Is the CCSD density matrix that of any state? Carbon trioxide (CO₃) with O2–O3 at 1.6 Å, (8e, 7o)

The model geometry is planar C2v, with these bond lengths in Å: C–O1 1.16; C–O2, C–O3 1.31; O2–O3 1.47. From there O2–O3 is set to 1.6 Å, with the other exactly given coordinates fixed. H is the Coulomb Hamiltonian of 8 electrons in the 7 natural orbitals of a ¹A₁ CASSCF/cc-pVDZ solution, with 11 inner orbitals (6 a₁, 1 a₂, 4 b₂) kept full. This finite model is defined by its integrals in double precision, and its lower bounds say nothing about the continuum.

Orbitals (C2v labels; main atomic weights):
1 (b₁): π(C–O, O–O); O2/O3 2p 87%, C 2p 12%
2 (a₁): σ(C–O1); O1 2p 64%, C 2p 20%
3 (b₁): π(C–O1); O1 2p 71%, C 2p 26%
4 (a₁): σ(O2–O3); O2/O3 2p 96%
5 (b₂): σ*(O2–O3); O2/O3 2p 96%
6 (b₁): π*(C–O1); C 2p 57%, O1 2p 26%
7 (a₁): σ*(C–O1); C 2s 34%, O1 2p 22%, C 2p 16%, non-valence 12%

The determinant Φ with occupations |2222000⟩ lies at −262.3299 hartree. E is H's lowest singlet eigenvalue, in millihartree (mEh) from there, and −E will be called the correlation energy. Which positivity conditions do the CCSD moments break, and does that take the CCSD energy below E?

Energy bounds are rounded outwards (lower ones down, upper ones up), and the Hartree–Fock, MP2, CCSD and CCSD(T) energies towards E. The bounds' gaps, and the percentages that follow, come from the printed numbers.

⟨H⟩ is linear in the one- and two-electron density matrices (the moments), so its minimum under conditions that every state obeys is a lower bound, here certified in interval arithmetic. The minimizing moments are called the optimum. With annihilators a, occupations n = a†a and their total N, ⟨B†B⟩ ≥ 0 for any linear combination B of monomials aa (D), a†a† (Q) or a†a (G). For aaa (T1) or a†aa (T2), the three-electron terms cancel in ⟨B†B + BB†⟩ ≥ 0. The moments are spin-invariant, and obey the sum rules ⟨X(N − 8)⟩ = ⟨XS_z⟩ = 0 for X = 1 or a†a.

Full CI (149 ¹A₁ functions) gives a state Ψ with the leading weights |2222000⟩ 0.892, |2220200⟩ 0.077, |2202020⟩ 0.014, |2112011⟩ 0.0091, |2022002⟩ 0.0032, |2200220⟩ 0.0012. Ψ proves E ≤ −135.139 and is numerically exact, so a lower bound's gap to that is its own slack. MP2, CCSD (iterated from the CISD amplitudes) and CCSD(T) are floating-point values for the same H, on the restricted Hartree–Fock solution that Φ relaxes to. Its HOMO–LUMO gap is 0.65 hartree. In mEh from Φ, it lies at −0.296, MP2 at −92.929, CCSD at −134.748 and CCSD(T) at −134.974.

The CCSD moments are symmetrized matrix elements between its left (Λ) and right states. They obey the sum rules and give its energy, but since the two states differ, squares need not be positive. Like the optima, they are uncertified. In this selection, n with no arrow counts both spins, and S is an orbital's spin.
rounded mean of | Ψ | CCSD | DQG+T1+T2 | DQG
n₁ | 1.999 | 1.999 | 1.999 | 1.995
n₂ | 1.982 | 1.982 | 1.982 | 1.981
n₃ | 1.959 | 1.959 | 1.959 | 1.956
n₄ | 1.840 | 1.840 | 1.840 | 1.840
n₅ | 0.160 | 0.160 | 0.160 | 0.164
n₆ | 0.042 | 0.041 | 0.042 | 0.045
n₇ | 0.018 | 0.018 | 0.018 | 0.019
a†₅↑a†₅↓a₄↓a₄↑ | −0.271 | −0.271 | −0.271 | −0.270
a†₆↑a†₆↓a₃↓a₃↑ | −0.122 | −0.121 | −0.122 | −0.121
a†₇↑a†₇↓a₂↓a₂↑ | −0.060 | −0.059 | −0.060 | −0.061
S₃·S₆ | −0.006 | −0.006 | −0.006 | −0.006
S₂·S₇ | −0.006 | −0.006 | −0.006 | −0.007

An eigenvalue is the least value of a condition's mean square over B with coefficients of norm 1. For the CCSD moments:
condition | eigenvalue | its operator B
D | −0.00004 | 0.91 a₇↓a₇↑ − 0.39 a₆↓a₆↑ + …
Q | −0.00005 | 0.65 a†₂↑a†₃↓ − 0.65 a†₂↓a†₃↑ + 0.24 a†₃↑a†₄↓ − 0.24 a†₃↓a†₄↑ + 0.11 a†₁↑a†₄↓ + …
G | −0.00004 | 0.51 a†₂↑a₆↑ − 0.51 a†₂↓a₆↓ − 0.46 a†₃↑a₇↑ + 0.46 a†₃↓a₇↓ + 0.17 a†₄↑a₆↑ + …
T1 | −0.00001 | 0.63 a₆↓a₆↑a₁↑ − 0.63 a₅↓a₅↑a₁↑ − 0.36 a₆↓a₆↑a₃↑ − 0.18 a₄↓a₄↑a₁↑ − 0.14 a₇↑a₆↓a₂↑ + …
T2 | −0.00049 | 0.53 n₅↑a₄↑ + 0.53 n₅↓a₄↑ − 0.39 a†₄↓a₅↓a₅↑ − 0.39 n₄↓a₄↑ − 0.13 n₇↑a₂↑ + …

CCSD violates D, for example on orbitals 5 [σ*(O2–O3)] and 6 [π*(C–O1)]. For B = a₆↑a₅↑, B†B = n₅↑n₆↑ has the mean 0.001664 in Ψ, but −0.000005 in CCSD.

CCSD violates Q, for example on orbitals 2 [σ(C–O1)], 3 [π(C–O1)] and 7 [σ*(C–O1)]. Take B₁ = a†₇↑a†₇↓, B₂ = a†₃↑a†₃↓ and B₃ = a†₂↑a†₂↓.
rounded mean of | Ψ | CCSD
B₁†B₁ = (1−n₇↑)(1−n₇↓) = 1 − n₇↑ − n₇↓ + n₇↑n₇↓ | 0.98584 | 0.98600
B₂†B₂ = (1−n₃↑)(1−n₃↓) = 1 − n₃↑ − n₃↓ + n₃↑n₃↓ | 0.01562 | 0.01527
B₃†B₃ = (1−n₂↑)(1−n₂↓) = 1 − n₂↑ − n₂↓ + n₂↑n₂↓ | 0.00388 | 0.00375
B₁†B₂ = a₇↓a₇↑a†₃↑a†₃↓ = a†₃↑a†₃↓a₇↓a₇↑ | −0.01593 | −0.01599
B₁†B₃ = a₇↓a₇↑a†₂↑a†₂↓ = a†₂↑a†₂↓a₇↓a₇↑ | −0.05962 | −0.05938
B₂†B₃ = a₃↓a₃↑a†₂↑a†₂↓ = a†₂↑a†₂↓a₃↓a₃↑ | 0.00272 | 0.00275
For B = B₁ − 2B₂ + 17B₃, the last column gives ⟨B†B⟩ = 0.98600 + 4×0.01527 + 289×0.00375 + 4×0.01599 − 34×0.05938 − 68×0.00275 = −0.01113, against 0.02132 in Ψ.

CCSD violates G, for example on orbitals 2 [σ(C–O1)], 3 [π(C–O1)], 6 [π*(C–O1)] and 7 [σ*(C–O1)]. Take B₁ = a†₇↑a₃↓, B₂ = a†₆↑a₂↓ and B₃ = a†₂↑a₆↓.
rounded mean of | Ψ | CCSD
B₁†B₁ = n₃↓(1−n₇↑) = n₃↓ − n₃↓n₇↑ | 0.973997 | 0.974251
B₂†B₂ = n₂↓(1−n₆↑) = n₂↓ − n₂↓n₆↑ | 0.973880 | 0.974161
B₃†B₃ = (1−n₂↑)n₆↓ = n₆↓ − n₂↑n₆↓ | 0.003676 | 0.003436
B₁†B₂ = a†₃↓a₇↑a†₆↑a₂↓ = −a†₃↓a†₆↑a₇↑a₂↓ | −0.001733 | −0.001754
B₁†B₃ = a†₃↓a₇↑a†₂↑a₆↓ = a†₂↑a†₃↓a₇↑a₆↓ | −0.056565 | −0.056219
B₂†B₃ = a†₂↓a₆↑a†₂↑a₆↓ = −a†₂↑a†₂↓a₆↓a₆↑ | 0.014527 | 0.014504
For B = 4B₁ − B₂ + 66B₃, the last column gives ⟨B†B⟩ = 16×0.974251 + 0.974161 + 4356×0.003436 + 8×0.001754 − 528×0.056219 − 132×0.014504 = −0.054735, against 0.800468 in Ψ.

The lower bounds L are:
conditions | L | gap over −E | seconds
DQ | −314.846 | 133% | 0.09
DQG | −138.553 | 2.5% | 0.2
DQG+T1 | −136.266 | 0.83% | 0.3
DQG+T1+T2 | −135.218 | 0.058% | 1.8
Each comes with an identity ⟨H⟩ − L = a sum of squares, which holds for any moments that obey the sum rules. Split by condition, the certificates found give, in mEh:
certificate | moments | D | Q | G | T1 | T2 | rounding | ⟨H⟩ − L
DQ | Ψ | 81.385 | 98.321 | – | – | – | 0.001 | 179.707
DQ | CCSD | 80.641 | 99.456 | – | – | – | 0.001 | 180.098
DQG | Ψ | 0.266 | 0.610 | 2.537 | – | – | 0.001 | 3.414
DQG | CCSD | 0.263 | 0.622 | 2.920 | – | – | 0.000 | 3.805
DQG+T1 | Ψ | 0.092 | 0.111 | 0.615 | 0.309 | – | 0.000 | 1.127
DQG+T1 | CCSD | 0.042 | 0.076 | 1.116 | 0.284 | – | 0.000 | 1.518
DQG+T1+T2 | Ψ | 0.000 | 0.000 | 0.023 | 0.006 | 0.048 | 0.002 | 0.079
DQG+T1+T2 | CCSD | 0.000 | 0.002 | 0.057 | 0.028 | 0.382 | 0.001 | 0.470

CCSD is at least 0.391 mEh above E (about 0.29% of −E), although no state has its moments. CCSD(T) is at least 0.165 mEh above E (about 0.12% of −E). MP2 is at least 42.210 mEh above E (about 31% of −E).